Quenched free energy of a disordered Blume–Capel chain

An infinite chain has spins σ = 0, ±1. A step adds a spin, with weight x^(1 + σσ′) for its bond, times u if it is ±1 or v if it is 0. Steps are independently of type A with (u, v) = (5, 1) or B with (u, v) = (1, 5), equally likely, and x = 3 throughout. Bound γ = lim ⟨ln Z⟩/N = −βf per step.

Bounds are rounded outwards (lower ones down, upper ones up), as are the least and greatest ratios below. Gaps come from the printed numbers.

The state is the last spin, ±1 or 0. From the old state (row) to the new (column), the transfer matrices are A = [50 3; 30 3] and B = [10 15; 6 15].

By Jensen, averaging Z itself bounds γ from above: (1/2)A + (1/2)B = [30 9; 18 9] has the characteristic polynomial λ² − 39λ + 108 and top eigenvalue 36, so γ ≤ 3.5836. Multiplying each type's matrix by some c > 0 only adds ⟨ln c⟩ to γ, but can improve this annealed bound (Morita). Annealing shifts the types' frequencies to 0.712 and 0.288, and c = (2, 5) counters that. It gives [150 81; 90 81]/2, with eigenvalue (231 + 3√3769)/4 ≈ 103.7941, and subtracting (1/2) ln 2 + (1/2) ln 5 leaves γ ≤ 3.4912. Such weights on runs of 2, 3 and 4 steps give 3.4898971, 3.4898921 and 3.4898920. From below, ln Z is convex in the entries' logarithms, so each entry may be replaced by its geometric mean: [22.3607 6.70820; 13.4164 6.70820] has eigenvalue 26.8328, and γ ≥ 3.2896.

End the product of matrices with the column e = (3, 2), which doesn't change γ. A step M after the k steps W multiplies Z by a weighted mean of the ratios of WMe's components to We's, whatever came earlier. So the mean logarithms of the least and greatest ratio bound γ.
k = 0: Ae = (156, 96): 48 to 52; Be = (60, 48): 20 to 24. So (1/2) ln 48 + (1/2) ln 20 ≤ γ ≤ (1/2) ln 52 + (1/2) ln 24, or 3.433 ≤ γ ≤ 3.565.
k = 1: AAe = (8088, 4968): 207/4 to 674/13; ABe = (3144, 1944): 262/13 to 81/4; BAe = (3000, 2376): 99/2 to 50; BBe = (1320, 1080): 22 to 45/2. So (1/4) ln(207/4) + (1/4) ln(262/13) + (1/4) ln(99/2) + (1/4) ln 22 ≤ γ ≤ (1/4) ln(674/13) + (1/4) ln(81/4) + (1/4) ln 50 + (1/4) ln(45/2), or 3.4857 ≤ γ ≤ 3.4955.
k = 2: AAAe = (419304, 257544): 3577/69 to 51.843; AABe = (163032, 100152): 20.157 to 1391/69; ABAe = (157128, 97128): 1349/27 to 49.978; ABBe = (69240, 42840): 22.022 to 595/27; BAAe = (155400, 123048): 1709/33 to 259/5; BABe = (60600, 48024): 101/5 to 667/33; BBAe = (65640, 53640): 149/3 to 547/11; BBBe = (29400, 24120): 245/11 to 67/3. The unrounded ratios give 3.48957 ≤ γ ≤ 3.49032.
k = 3: AAAAe = (21737832, 13351752): 51.842 to 51.843; AAABe = (8452056, 5191416): 20.157 to 20.158; AABAe = (8147784, 5005224): 49.976 to 49.977; AABBe = (3590520, 2205720): 22.023 to 22.024; ABAAe = (8139144, 5031144): 51.799 to 51.800; ABABe = (3174072, 1962072): 20.200 to 20.201; ABBAe = (3442920, 2130120): 49.722 to 49.725; ABBBe = (1542360, 954360): 22.275 to 22.278; BAAAe = (8056200, 6378984): 51.841 to 51.842; BAABe = (3132600, 2480472): 20.158 to 20.159; BABAe = (3028200, 2399688): 49.968 to 49.971; BABBe = (1335000, 1058040): 22.029 to 22.032; BBAAe = (3399720, 2778120): 51.791 to 51.794; BBABe = (1326360, 1083960): 20.206 to 20.209; BBBAe = (1461000, 1198440): 3329/67 to 2435/49; BBBBe = (655800, 538200): 1093/49 to 1495/67. The unrounded ratios give 3.489868 ≤ γ ≤ 3.489924.

Gaps are relative to the plain annealed bound's excess over the last row's midpoint, 0.0937.
k | sequences | γ ≥ | γ ≤ | gap | time
3 | 16 | 3.489868 | 3.489924 | 0.060% | <0.01 s
4 | 32 | 3.4898902 | 3.4898944 | 0.0045% | <0.01 s
5 | 64 | 3.48989186 | 3.48989217 | 0.00033% | <0.01 s

The periodic chain AB = [518 795; 318 495] grows at 3.4586 per step, below γ. Long pure stretches, with eigenvalues (53 + √2569)/2 and (25 + √385)/2, give 3.5266, above γ.